Two strictly correlated electrons in a dot of 10 squares

In the continuous plane, the density ρ is constant on unit squares, listed with their lowest corners: A (0,0) 0.1, B (1,0) 0.1, C (0,1) 0.1, D (1,1) 0.1, E (2,1) 0.1, F (0,2) 0.15, G (1,2) 0.15, H (2,2) 0.15, J (1,3) 0.3, K (1,4) 0.75. Pairs at distance d repel with w = 1/d. V is the least mean repulsion of any plan, a joint distribution of the 2 positions with density ρ.

Bounds on V are rounded outwards (lower ones down, upper ones up). Gaps come from the printed numbers.

With ∫rρ = (2.9, 6.1) and ∫r²ρ ≈ 27.53, the mean d² of a pair is at most about 2(27.53 − 45.62/2) = 9.44, which would need a fixed centre of mass. As w is falling and convex in d², V ≥ 0.325.

A plan on cell centres becomes a continuous one, with the same distances, when all particles slide together across their cells. This one gives V ≤ 0.428:
probability | cells | d² | repulsion, rounded
0.1 | AJ | 10 | 0.316
0.1 | BJ | 9 | 0.333
0.05 | CJ | 5 | 0.447
0.05 | CK | 10 | 0.316
0.1 | DK | 9 | 0.333
0.1 | EK | 10 | 0.316
0.15 | FK | 5 | 0.447
0.15 | GK | 4 | 0.500
0.15 | HK | 5 | 0.447
0.05 | JK | 1 | 1.000

For a lower bound, take any plan and round each coordinate up or down at random, independently and without bias, to a mesh of spacing h. That adds a variance of h²/6 on average, so if w″ ≤ κ the repulsion rises by at most κh²/6 for each pair and axis, or κh²/3 in all. Lowering 1/d to (3c² − d²)/(2c³) for d < c makes κ = 2/c³. Whatever the plan, each cell's weight goes equally to its corners, giving node occupations m. So for any potential u on the nodes, the rounded plan costs at least the mesh bound, Σmu + min(repulsion − Σu), minimized over all their configurations. For h = 1 and c = 2.6, with an optimal u rounded:
y = 0, x = 0, 1, 2: m = 0.025, 0.05, 0.025; u = 0, 0.019, 0.011
y = 1, x = 0, 1, 2, 3: m = 0.05, 0.1, 0.075, 0.025; u = 0.054, 0.093, 0.085, 0.046
y = 2, x = 0, 1, 2, 3: m = 0.0625, 0.125, 0.125, 0.0625; u = 0.13, 0.178, 0.171, 0.122
y = 3, x = 0, 1, 2, 3: m = 0.0375, 0.15, 0.15, 0.0375; u = 0.167, 0.296, 0.289, 0.204
y = 4, x = 1, 2: m = 0.2625, 0.2625; u = 0.268, 0.261
y = 5, x = 1, 2: m = 0.1875, 0.1875; u = 0.183, 0.175
Rounded down, Σmu is 0.3877 and the minimum is −0.0378, with particles at (1, 1) and (2, 4).

Finer meshes, with upper bounds from sliding plans across cells of side h (the best of which stands for V in gap/V), give
h | nodes | c | mesh bound | κh²/3, rounded up | V ≥ | V ≤ | gap/V | time
1 | 19 | 2.6 | 0.349 | 0.038 | 0.311 | 0.428 | 31% | 0.01 s
1/2 | 57 | 2.3 | 0.369 | 0.014 | 0.355 | 0.391 | 9.5% | 0.01 s
1/3 | 115 | 2.2 | 0.3740 | 0.0070 | 0.3670 | 0.3842 | 4.5% | 0.03 s
1/4 | 193 | 2.1 | 0.3760 | 0.0045 | 0.3715 | 0.3816 | 2.7% | 0.05 s
1/6 | 409 | 2.1 | 0.3770 | 0.0020 | 0.3750 | 0.3799 | 1.3% | 0.2 s
1/8 | 705 | 2 | 0.37805 | 0.00131 | 0.37674 | 0.37939 | 0.70% | 0.6 s

Averages over the finest plan (uncertified):
one electron in | its partner's position | distance
A, around (0.5, 0.5) | (1.7, 3.5) | 3.3
B, around (1.5, 0.5) | (1.4, 3.7) | 3.2
C, around (0.5, 1.5) | (1.8, 4.1) | 2.9
D, around (1.5, 1.5) | (1.5, 4.4) | 2.9
E, around (2.5, 1.5) | (1.2, 4.0) | 2.9
F, around (0.5, 2.5) | (1.9, 4.4) | 2.5
G, around (1.5, 2.5) | (1.5, 4.8) | 2.3
H, around (2.5, 2.5) | (1.1, 4.4) | 2.4
J, around (1.5, 3.5) | (1.3, 1.6) | 2.9
K, around (1.5, 4.5) | (1.5, 2.2) | 2.6